Two-electron density-matrix bounds for nitromethane (CH₃NO₂), (12e, 11o)

The model geometry is Cs, with these bond lengths in Å: C–N 1.49; each N–O 1.21; C–H1, C–H3 1.09; C–H2 1.09. Angles: O1–N–C 117°, H2–C–N 107°, H1–C–N 108°. Dihedrals: H2–C–N–O1 −89°, H1–C–N–O1 30°, H3–C–N–O1 152°. H is the Coulomb Hamiltonian of 12 electrons in the 11 natural orbitals of a ¹A′ CASSCF/cc-pVDZ solution, with 10 inner orbitals (6 a′, 4 a″) kept full. This finite model is defined by its integrals in double precision, and its lower bounds say nothing about the continuum.

Orbitals (Cs labels; main atomic weights):
1 (a′): σ(C–N, C–H); C 2s 52%, H 1s 38%
2 (a′): π(N–O); N 2p 57%, O 2p 42%
3 (a″): σ(C–H1, C–H3); C 2p 57%, H1/H3 1s 42%
4 (a′): σ(C–H2); C 2p 55%, H2 1s 28%
5 (a′): σ(C–N); C 2p 41%, N 2p 34%
6 (a″): nonbonding; O 2p 99%
7 (a′): π*(N–O); O 2p 55%, N 2p 42%
8 (a′): σ*(C–N); C 2p 37%, N 2p 22%, C 2s 19%
9 (a′): σ*(C–H2); C 2p 37%, H2 1s 37%
10 (a″): σ*(C–H1, C–H3); H1/H3 1s 54%, C 2p 37%
11 (a′): σ*(C–H); H1/H3 1s 35%, C 2s 27%, C 2p 16%

The determinant Φ with occupations |22222200000⟩ lies at −243.6759 hartree. E is H's lowest singlet eigenvalue, in millihartree (mEh) from there, and −E will be called the correlation energy. How closely does each positivity condition bound E, and what does it forbid?

Energy bounds are rounded outwards (lower ones down, upper ones up). The gaps and percentages that follow come from the printed numbers, and are rounded down where marked ≥.

⟨H⟩ is linear in the one- and two-electron density matrices (the moments), so its minimum under conditions that every state obeys is a lower bound, here certified in interval arithmetic. The minimizing moments are called the optimum. With annihilators a, occupations n = a†a and their total N, ⟨B†B⟩ ≥ 0 for any linear combination B of monomials aa (D), a†a† (Q) or a†a (G). For aaa (T1) or a†aa (T2), the three-electron terms cancel in ⟨B†B + BB†⟩ ≥ 0. The moments are spin-invariant, and obey the sum rules ⟨X(N − 12)⟩ = ⟨XS_z⟩ = 0 for X = 1 or a†a. So the 12 electrons form 21 singlet and 45 triplet pairs, and the 10 holes 15 and 30. The 2,041 distinct moments fill blocks of these sizes.
operators | A′ | A″
D, Q, spin 0 | 42 | 24
D, Q, spin 1 | 31 | 24
G, spin 0 | 73 | 48
G, spin 1 | 73 | 48
T1, spin 1/2 | 240 | 200
T1, spin 3/2 | 80 | 85
T2, spin 1/2 | 728 | 603
T2, spin 3/2 | 320 | 285

H couples Φ by V = 174 mEh to a function with occupations |22222020000⟩ that lies Δ = 651 above it, so those two alone reach about Δ/2 − √(V² + Δ²/4) = −44. Full CI (30,744 ¹A′ functions) gives a state Ψ with the leading weights |22222200000⟩ 0.900, |22222020000⟩ 0.049, |22220202000⟩ 0.0063, |20222220000⟩ 0.0061, |22202200200⟩ 0.0038, |22022200020⟩ 0.0038 and occupations 1.984, 1.983, 1.978, 1.978, 1.974, 1.897, 0.121, 0.025, 0.021, 0.020, 0.019. Ψ proves E ≤ −141.689 and is numerically exact, so a lower bound's gap to that is its own slack. Among cheaper upper bounds, CISD (268 functions) gives −131.7, CISDT (1,780 functions) gives −132.8 and CISDTQ (6,862 functions) gives −141.37.

In the ladder, Pauli caps each spin orbital at one electron. An eigenvalue is the least value of a condition's mean square over B with coefficients of norm 1, and the last column has those below −10⁻⁵ of the next two conditions, at each optimum.
conditions | E ≥ | gap | gap over −E | seconds | eigenvalues
D | −9625 | 9483.311 | 6693% | 2.4 | Q −4.8, G −29
D+Pauli | −7604 | 7462.311 | 5267% | 2.4 | Q −1.0, G −10
DQ | −1273 | 1131.311 | 798% | 2.1 | G −3.1, T1 −0.50
DG | −188.2 | 46.511 | 33% | 3.1 | Q −0.088, T1 −0.086
DQG | −162.5 | 20.811 | 15% | 3.3 | T1 −0.0096, T2 −0.017
DQG+T1 | −148.75 | 7.061 | 5.0% | 7.8 | T2 −0.0063
DQG+T2 | −142.087 | 0.398 | 0.28% | 97 | –
DQG+T1+T2 | −142.087 | 0.398 | 0.28% | 101 | –

D alone lets orbital 2 [π(N–O)] hold 5.64 electrons, and Pauli closes 21% of the D gap.

The D+Pauli optimum violates Q, for example on orbital 6 [nonbonding]. For B = a†₆↑a†₆↓, B†B = (1−n₆↑)(1−n₆↓) = 1 − n₆↑ − n₆↓ + n₆↑n₆↓ has the mean 0.052 in Ψ, but −0.999 in that optimum. In all, Q closes 85% of the D+Pauli gap. Imposing this inequality alone gives E ≥ −7449, or 2.4% of the gain from Q.

The DQ optimum violates G, for example on orbitals 6 [nonbonding] and 10 [σ*(C–H1, C–H3)]. For B = a†₆↑a₁₀↓, B†B = (1−n₆↑)n₁₀↓ = n₁₀↓ − n₆↑n₁₀↓ has the mean 0.001 in Ψ, but −0.576 in that optimum. In all, G closes 98% of the DQ gap. Imposing this inequality alone gives E ≥ −1271, or 0.2% of the gain from G. All of G on these 2 orbitals gives E ≥ −1270, or 0.3% of that gain.

The DG optimum violates Q, for example on orbitals 6 [nonbonding] and 7 [π*(N–O)]. Take B₁ = a†₇↑a†₇↓ and B₂ = a†₆↑a†₆↓.
rounded mean of | Ψ | DG
B₁†B₁ = (1−n₇↑)(1−n₇↓) = 1 − n₇↑ − n₇↓ + n₇↑n₇↓ | 0.938 | 0.892
B₂†B₂ = (1−n₆↑)(1−n₆↓) = 1 − n₆↑ − n₆↓ + n₆↑n₆↓ | 0.052 | 0.033
B₁†B₂ = a₇↓a₇↑a†₆↑a†₆↓ = a†₆↑a†₆↓a₇↓a₇↑ | −0.219 | −0.237
In the last column the cross term's size exceeds the Cauchy–Schwarz limit √(0.892×0.033) = 0.172. For B = B₁ + 3B₂, ⟨B†B⟩ = 0.892 + 9×0.033 − 6×0.237 = −0.233, against 0.092 in Ψ. In all, Q closes 55% of the DG gap. Imposing this 2×2 block alone gives E ≥ −185.1, or 12% of the gain from Q. All of Q on these 2 orbitals gives E ≥ −185.1, or 12% of that gain.

The DQG optimum violates T1, for example on orbitals 5 [σ(C–N)], 7 [π*(N–O)] and 8 [σ*(C–N)]. For B = a₈↑a₇↑a₅↑ (braces are anticommutators), {B†, B} = n₅↑n₇↑n₈↑ + (1−n₅↑)(1−n₇↑)(1−n₈↑) = 1 − n₅↑ − n₇↑ − n₈↑ + n₅↑n₇↑ + n₅↑n₈↑ + n₇↑n₈↑ has the mean 0.003 in Ψ, but −0.002 in that optimum. In all, T1 closes 66% of the DQG gap. Imposing this inequality alone gains next to nothing. All of T1 on these 3 orbitals gains next to nothing.

The DQG optimum violates T2, for example on orbitals 5 [σ(C–N)], 6 [nonbonding] and 8 [σ*(C–N)]. For B = a†₆↑a₈↑a₅↑, {B†, B} = n₅↑(1−n₆↑)n₈↑ + (1−n₅↑)n₆↑(1−n₈↑) = n₆↑ − n₅↑n₆↑ + n₅↑n₈↑ − n₆↑n₈↑ has the mean 0.003 in Ψ, but −0.004 in that optimum. In all, T2 closes 98% of the DQG gap. Imposing this inequality alone gives E ≥ −162.3, or 1.0% of the gain from T2. All of T2 on these 3 orbitals gives E ≥ −162.1, or 2.0% of that gain.

The DQG+T1 optimum violates T2, for example on orbitals 2 [π(N–O)], 5 [σ(C–N)], 7 [π*(N–O)] and 8 [σ*(C–N)]. Take B₁ = a†₅↓a₈↑a₂↑ and B₂ = a†₂↓a₇↑a₂↑.
rounded mean of | Ψ | DQG+T1
{B₁†, B₁} = n₂↑(1−n₅↓)n₈↑ + (1−n₂↑)n₅↓(1−n₈↑) = n₅↓ − n₂↑n₅↓ + n₂↑n₈↑ − n₅↓n₈↑ | 0.01468 | 0.01398
{B₂†, B₂} = n₂↑(1−n₂↓)n₇↑ + (1−n₂↑)n₂↓(1−n₇↑) | 0.00072 | 0.00068
{B₁†, B₂} = −[n₂↑ + (1−n₂↑)]a†₂↓a†₈↑a₇↑a₅↓ = −a†₂↓a†₈↑a₇↑a₅↓ | −0.00237 | −0.00381
In the last column the cross term's size exceeds the Cauchy–Schwarz limit √(0.01398×0.00068) = 0.00308. For B = B₁ + 3B₂, ⟨B†B + BB†⟩ = 0.01398 + 9×0.00068 − 6×0.00381 = −0.00276, against 0.00694 in Ψ. In all, T2 closes 94% of the DQG+T1 gap. Imposing this 2×2 block alone gives E ≥ −148.72, or 0.5% of the gain from T2. All of T2 on these 4 orbitals gives E ≥ −148.66, or 1.4% of that gain.

The optima's moments, here and above, are uncertified. In this selection, n with no arrow counts both spins.
rounded mean of | Ψ | DQG+T1+T2 | DQG+T1 | DQG | DQ
n₁ | 1.984 | 1.984 | 1.983 | 1.976 | 1.489
n₂ | 1.983 | 1.983 | 1.982 | 1.980 | 1.249
n₃ | 1.978 | 1.978 | 1.975 | 1.974 | 1.420
n₄ | 1.978 | 1.977 | 1.974 | 1.974 | 1.325
n₅ | 1.974 | 1.973 | 1.972 | 1.970 | 1.227
n₆ | 1.897 | 1.897 | 1.895 | 1.893 | 1.005
n₇ | 0.121 | 0.121 | 0.124 | 0.126 | 1.004
n₈ | 0.025 | 0.026 | 0.029 | 0.030 | 0.927
n₉ | 0.021 | 0.021 | 0.022 | 0.025 | 0.789
n₁₀ | 0.020 | 0.021 | 0.022 | 0.025 | 0.793
n₁₁ | 0.019 | 0.019 | 0.022 | 0.025 | 0.773
a†₇↑a†₇↓a₆↓a₆↑ | −0.219 | −0.219 | −0.220 | −0.222 | 0.000
a†₈↑a†₈↓a₅↓a₅↑ | −0.082 | −0.082 | −0.084 | −0.091 | −0.018
a†₇↑a†₇↓a₂↓a₂↑ | −0.078 | −0.078 | −0.080 | −0.082 | 0.006

So −142.087 ≤ E ≤ −141.689. CISD provably holds at least 131.7/162.5 ≥ 81.0% of the correlation energy by DQG, and 131.7/142.087 ≥ 92.6% by DQG+T1+T2.